Mean-field theory and entanglement in the XY model on a star with three arms

Each site has a spin ½ with Pauli matrices X, Y, Z, and a string is a product of these. Is the lowest energy of a product of single-site states also a lower bound on the lowest eigenvalue E₀?
  (a) H = 3X₁X₂ + 3X₁X₃ + 3X₁X₄ + 2Y₁Y₂ + 2Y₁Y₃ + 2Y₁Y₄
  (b) H = 2X₁X₂ + 2X₁X₃ + 2X₁X₄ − Y₁Y₂ − Y₁Y₃ − Y₁Y₄
  (c) H = −X₁X₂ − X₁X₃ − X₁X₄ − Y₁Y₂ − Y₁Y₃ − Y₁Y₄

Bounds are rounded outwards (lower ones down, upper ones up). Percentages come from the rounded numbers as printed.

(a) Such a product, with Bloch vectors (xᵢ, yᵢ, zᵢ), has the energy E = 3x₁x₂ + 3x₁x₃ + 3x₁x₄ + 2y₁y₂ + 2y₁y₃ + 2y₁y₄. Each vector has length at most 1, so with one Lagrange multiplier for each site,
  L = 9(x₁² + y₁²) + 3(x₂² + y₂²) + 3(x₃² + y₃²) + 3(x₄² + y₄²) ≤ 18,
and completing the squares gives
  2E + L = 3(x₁ + x₂)² + 3(x₁ + x₃)² + 3(x₁ + x₄)² + (1/3)(2y₁ + 3y₂)² + (1/3)(2y₁ + 3y₃)² + (1/3)(2y₁ + 3y₄)² + 5y₁².
So every product of single-site states, and every mixture of them, has E ≥ −9.

Now allow entanglement, and start from the uniform mixture with X₁X₂ = X₁X₃ = X₁X₄ = −1. With c = cos θ and s = sin θ, U = exp(iθG/2) has U†PU = cP + i·sPG if P anticommutes with G. Apply U in turn for
  G = Z₁X₃Y₄, c₁ = 24/25, s₁ = −7/25
  G = Z₁Y₃X₄, c₂ = 24/25, s₂ = −7/25
  G = Z₁Y₂X₄, c₃ = 24/25, s₃ = −7/25
Only products of the fixed strings have nonzero means in the starting state, so ⟨X₁X₂⟩ = −c₁c₂ = −576/625, ⟨X₁X₃⟩ = −c₁c₃ = −576/625, ⟨X₁X₄⟩ = −c₂c₃ = −576/625, ⟨Y₁Y₂⟩ = c₂s₃ = −168/625, ⟨Y₁Y₃⟩ = s₂c₃ = −168/625, ⟨Y₁Y₄⟩ = s₁ = −7/25. This gives ⟨H⟩ = 3·(−576/625) + 3·(−576/625) + 3·(−576/625) + 2·(−168/625) + 2·(−168/625) + 2·(−7/25) = −9.9296. That is 10% deeper than the bound on products. So mean-field theory gives no lower bound, and every ground state is entangled.

On any set of mutually anticommuting strings P, Σ⟨P⟩² ≤ 1, because the operator Σ⟨P⟩P has the mean Σ⟨P⟩² and squares to that same number. These inequalities can be added with weights. The weighted sets
  1 × {X₁X₃, Y₁Y₂}
  1 × {X₁X₄, Y₁Y₃}
  1 × {X₁X₂, Y₁Y₄}
add up to ⟨X₁X₂⟩² + ⟨X₁X₃⟩² + ⟨X₁X₄⟩² + ⟨Y₁Y₂⟩² + ⟨Y₁Y₃⟩² + ⟨Y₁Y₄⟩² ≤ 3. By Cauchy–Schwarz, with each squared coupling divided by its coefficient in that sum,
  ⟨H⟩² ≤ 3·(9 + 9 + 9 + 4 + 4 + 4) = 117,
so all states have ⟨H⟩ ≥ −3√13 ≥ −10.8167.

Hence −10.8167 ≤ E₀ ≤ −9.9296, a gap of 8.9% of the trial energy's depth below the spectrum's mean (at 0). Numerically (uncertified) E₀ ≈ −10.2915, so the lower bound has 59% of the slack.

(b) Here E = 2x₁x₂ + 2x₁x₃ + 2x₁x₄ − y₁y₂ − y₁y₃ − y₁y₄. With
  L = 6(x₁² + y₁²) + 2(x₂² + y₂²) + 2(x₃² + y₃²) + 2(x₄² + y₄²) ≤ 12,
we have
  2E + L = 2(x₁ + x₂)² + 2(x₁ + x₃)² + 2(x₁ + x₄)² + (1/2)(−y₁ + 2y₂)² + (1/2)(−y₁ + 2y₃)² + (1/2)(−y₁ + 2y₄)² + (9/2)y₁².
So every product of single-site states has E ≥ −6.

Now allow entanglement, and start from the uniform mixture with X₁X₂ = X₁X₃ = X₁X₄ = −1. Apply U in turn for
  G = Z₁X₃Y₄, c₁ = 24/25, s₁ = 7/25
  G = Z₁Y₃X₄, c₂ = 24/25, s₂ = 7/25
  G = Z₁Y₂X₄, c₃ = 40/41, s₃ = 9/41
Then ⟨X₁X₂⟩ = −c₁c₂ = −576/625, ⟨X₁X₃⟩ = −c₁c₃ = −192/205, ⟨X₁X₄⟩ = −c₂c₃ = −192/205, ⟨Y₁Y₂⟩ = c₂s₃ = 216/1025, ⟨Y₁Y₃⟩ = s₂c₃ = 56/205, ⟨Y₁Y₄⟩ = s₁ = 7/25. This gives ⟨H⟩ = 2·(−576/625) + 2·(−192/205) + 2·(−192/205) − 216/1025 − 56/205 − 7/25 ≤ −6.3534. That is 5.9% deeper than the bound on products, so the ground state is entangled.

The weighted sets
  1 × {X₁X₃, Y₁Y₂}
  1 × {X₁X₄, Y₁Y₃}
  1 × {X₁X₂, Y₁Y₄}
add up to ⟨X₁X₂⟩² + ⟨X₁X₃⟩² + ⟨X₁X₄⟩² + ⟨Y₁Y₂⟩² + ⟨Y₁Y₃⟩² + ⟨Y₁Y₄⟩² ≤ 3. By Cauchy–Schwarz,
  ⟨H⟩² ≤ 3·(4 + 4 + 4 + 1 + 1 + 1) = 45,
so all states have ⟨H⟩ ≥ −3√5 ≥ −6.7083.

Hence −6.7083 ≤ E₀ ≤ −6.3534, a gap of 5.6% of the trial energy's depth below the spectrum's mean (at 0). Numerically E₀ ≈ −6.4641, so the lower bound has 69% of the slack.

(c) Here E = −x₁x₂ − x₁x₃ − x₁x₄ − y₁y₂ − y₁y₃ − y₁y₄. With
  L = 3(x₁² + y₁²) + (x₂² + y₂²) + (x₃² + y₃²) + (x₄² + y₄²) ≤ 6,
we have
  2E + L = (−x₁ + x₂)² + (−x₁ + x₃)² + (x₁ − x₄)² + (−y₁ + y₂)² + (−y₁ + y₃)² + (y₁ − y₄)².
So every product of single-site states has E ≥ −3.

Now allow entanglement, and start from the uniform mixture with X₁X₂ = X₁X₃ = X₁X₄ = 1. Apply U in turn for
  G = Z₁X₃Y₄, c₁ = 15/17, s₁ = −8/17
  G = Z₁Y₃X₄, c₂ = 15/17, s₂ = −8/17
  G = Z₁Y₂X₄, c₃ = 12/13, s₃ = −5/13
Then ⟨X₁X₂⟩ = c₁c₂ = 225/289, ⟨X₁X₃⟩ = c₁c₃ = 180/221, ⟨X₁X₄⟩ = c₂c₃ = 180/221, ⟨Y₁Y₂⟩ = −c₂s₃ = 75/221, ⟨Y₁Y₃⟩ = −s₂c₃ = 96/221, ⟨Y₁Y₄⟩ = −s₁ = 8/17. This gives ⟨H⟩ = −225/289 − 180/221 − 180/221 − 75/221 − 96/221 − 8/17 ≤ −3.6518. That is 22% deeper than the bound on products, so the ground state is entangled.

The weighted sets
  1 × {X₁X₃, Y₁Y₂}
  1 × {X₁X₄, Y₁Y₃}
  1 × {X₁X₂, Y₁Y₄}
add up to ⟨X₁X₂⟩² + ⟨X₁X₃⟩² + ⟨X₁X₄⟩² + ⟨Y₁Y₂⟩² + ⟨Y₁Y₃⟩² + ⟨Y₁Y₄⟩² ≤ 3. By Cauchy–Schwarz,
  ⟨H⟩² ≤ 3·(1 + 1 + 1 + 1 + 1 + 1) = 18,
so all states have ⟨H⟩ ≥ −3√2 ≥ −4.2427.

Hence −4.2427 ≤ E₀ ≤ −3.6518, a gap of 16% of the trial energy's depth below the spectrum's mean (at 0). Numerically E₀ ≈ −4.0000, so the upper bound has 59% of the slack.